Temple's inequality for Rydberg atoms with blockade on the complete bipartite graph of 2 + 3 sites

The bonds ⟨ij⟩ are 1–3, 1–4, 1–5, 2–3, 2–4, 2–5. Each atom is 0 or 1 (excited, at energy δ), and bonded atoms are never both excited. Each allowed flip has amplitude −g. Enclose the lowest eigenvalue E₀ for
  (a) g = 2; δ = −3
  (b) g = 1; δ = −4
  (c) g = 1; δ = 1 on sites 1, 2 and 0 elsewhere

Bounds on energies and overlaps are rounded outwards (lower ones down, upper ones up). Percentages come from the rounded numbers as printed.

(a) No off-diagonal element is positive, so by Perron–Frobenius some ground state is nonnegative and has every symmetry. Up to the site permutations (3 4 5), (1 2) and (3 4), the amplitudes (with their weights) are ψ₁ on 00000 (1), ψ₂ on 10000 (2), ψ₃ on 00100 (3), ψ₄ on 11000 (1), ψ₅ on 00110 (3), ψ₆ on 00111 (1). The weight w counts the configurations that share an amplitude. H is symmetric for the squared norm Σ wψ², and ⟨H⟩ = Σ wψ(Hψ)/Σ wψ². On the amplitudes, H acts as
  (Hψ)₁ = −4ψ₂ − 6ψ₃
  (Hψ)₂ = −2ψ₁ − 3ψ₂ − 2ψ₄
  (Hψ)₃ = −2ψ₁ − 3ψ₃ − 4ψ₅
  (Hψ)₄ = −4ψ₂ − 6ψ₄
  (Hψ)₅ = −4ψ₃ − 6ψ₅ − 2ψ₆
  (Hψ)₆ = −6ψ₅ − 9ψ₆

Delete row and column 5. What is left maps (2, 2, 1, 3, 1) to (−14, −16, −7, −26, −9), so none of its levels is below the smallest entry-by-entry ratio of the second vector to the first (Barta). By interlacing, the second level of these equations is at least β = −9. Then ⟨(H − E₀)(H − β)⟩ ≥ 0 gives E₀ ≥ ⟨H⟩ − σ²/(β − ⟨H⟩), for a state of variance σ² with ⟨H⟩ < β (Temple), while E₀ ≤ ⟨H⟩.

ψ = (1, 0, 1, 0, 2, 4) has Hψ = (−6, −2, −13, 0, −24, −48), and
  ⟨ψ|ψ⟩ = 1 + 3 + 12 + 16 = 32
  ⟨ψ|Hψ⟩ = −6 − 39 − 144 − 192 = −381
  ⟨Hψ|Hψ⟩ = 36 + 8 + 507 + 1728 + 2304 = 4583
So ⟨H⟩ = −381/32 ≤ −11.9062 and σ² = 4583/32 − (381/32)² ≈ 1.4600. In terms of the three sums, Temple's bound is (β⟨ψ|Hψ⟩ − ⟨Hψ|Hψ⟩)/(β⟨ψ|ψ⟩ − ⟨ψ|Hψ⟩), so E₀ ≥ [−9·(−381) − 4583]/[−9·32 + 381] = −1154/93 ≥ −12.4087.

ψ = (1, 0, 2, 0, 4, 8) has Hψ = (−12, −2, −24, 0, −48, −96), and
  ⟨ψ|ψ⟩ = 1 + 12 + 48 + 64 = 125
  ⟨ψ|Hψ⟩ = −12 − 144 − 576 − 768 = −1500
  ⟨Hψ|Hψ⟩ = 144 + 8 + 1728 + 6912 + 9216 = 18008
So ⟨H⟩ = −1500/125 = −12 and σ² = 18008/125 − (1500/125)² = 0.064. Then E₀ ≥ [−9·(−1500) − 18008]/[−9·125 + 1500] = −4508/375 ≥ −12.0214. This state's squared overlap with the ground state is at least (β − ⟨H⟩)/(β − E₀) (Eckart), and so by the lower bound at least 0.992.

Hence −12.0214 ≤ E₀ ≤ −12, a gap of 0.71% of the trial energy's depth below the best unsymmetrized configuration (at −9). Numerically (uncertified) E₀ ≈ −12.0092, so the lower bound has 57% of the slack.

(b) Now
  (Hψ)₁ = −2ψ₂ − 3ψ₃
  (Hψ)₂ = −ψ₁ − 4ψ₂ − ψ₄
  (Hψ)₃ = −ψ₁ − 4ψ₃ − 2ψ₅
  (Hψ)₄ = −2ψ₂ − 8ψ₄
  (Hψ)₅ = −2ψ₃ − 8ψ₅ − ψ₆
  (Hψ)₆ = −3ψ₅ − 12ψ₆

Delete row and column 6. What is left maps (1, 1, 1, 2, 2) to (−5, −7, −9, −18, −18), so β = −9.

ψ = (0, 0, 0, 0, 1, 4) has Hψ = (0, 0, −2, 0, −12, −51), and
  ⟨ψ|ψ⟩ = 3 + 16 = 19
  ⟨ψ|Hψ⟩ = −36 − 204 = −240
  ⟨Hψ|Hψ⟩ = 12 + 432 + 2601 = 3045
So ⟨H⟩ = −240/19 ≤ −12.6315 and σ² = 3045/19 − (240/19)² ≈ 0.7064. Then E₀ ≥ [−9·(−240) − 3045]/[−9·19 + 240] = −295/23 ≥ −12.8261.

ψ = (0, 0, 1, 0, 4, 16) has Hψ = (−3, 0, −12, 0, −50, −204), and
  ⟨ψ|ψ⟩ = 3 + 48 + 256 = 307
  ⟨ψ|Hψ⟩ = −36 − 600 − 3264 = −3900
  ⟨Hψ|Hψ⟩ = 9 + 432 + 7500 + 41616 = 49557
So ⟨H⟩ = −3900/307 ≤ −12.7035 and σ² = 49557/307 − (3900/307)² ≈ 0.0424. Then E₀ ≥ [−9·(−3900) − 49557]/[−9·307 + 3900] = −4819/379 ≥ −12.7151. This state's squared overlap with the ground state is at least 0.996.

Hence −12.7151 ≤ E₀ ≤ −12.7035, a gap of 1.6% of the trial energy's depth below the best unsymmetrized configuration (at −12). Numerically E₀ ≈ −12.7082, so the lower bound has 59% of the slack.

(c) Now
  (Hψ)₁ = −2ψ₂ − 3ψ₃
  (Hψ)₂ = −ψ₁ + ψ₂ − ψ₄
  (Hψ)₃ = −ψ₁ − 2ψ₅
  (Hψ)₄ = −2ψ₂ + 2ψ₄
  (Hψ)₅ = −2ψ₃ − ψ₆
  (Hψ)₆ = −3ψ₅

Delete row and column 3. What is left maps (3, 2, 2, 3, 5) to (−4, −3, 0, −5, −9), so β = −9/5.

ψ = (4, 1, 3, 0, 3, 3) has Hψ = (−11, −3, −10, −2, −9, −9), and
  ⟨ψ|ψ⟩ = 16 + 2 + 27 + 27 + 9 = 81
  ⟨ψ|Hψ⟩ = −44 − 6 − 90 − 81 − 27 = −248
  ⟨Hψ|Hψ⟩ = 121 + 18 + 300 + 4 + 243 + 81 = 767
So ⟨H⟩ = −248/81 ≤ −3.0617 and σ² = 767/81 − (248/81)² ≈ 0.0950. Then E₀ ≥ [−(9/5)·(−248) − 767]/[−(9/5)·81 + 248] = −229/73 ≥ −3.1370.

ψ = (15, 4, 13, 2, 12, 12) has Hψ = (−47, −13, −39, −4, −38, −36), and
  ⟨ψ|ψ⟩ = 225 + 32 + 507 + 4 + 432 + 144 = 1344
  ⟨ψ|Hψ⟩ = −705 − 104 − 1521 − 8 − 1368 − 432 = −4138
  ⟨Hψ|Hψ⟩ = 2209 + 338 + 4563 + 16 + 4332 + 1296 = 12754
So ⟨H⟩ = −4138/1344 = −2069/672 ≤ −3.0788 and σ² = 12754/1344 − (4138/1344)² ≈ 0.0101. Then E₀ ≥ [−(9/5)·(−4138) − 12754]/[−(9/5)·1344 + 4138] ≥ −3.0869. This state's squared overlap with the ground state is at least 0.993.

Hence −3.0869 ≤ E₀ ≤ −3.0788, a gap of 0.26% of the trial energy's depth below the best unsymmetrized configuration (at 0). Numerically E₀ ≈ −3.08060, so the lower bound has 78% of the slack.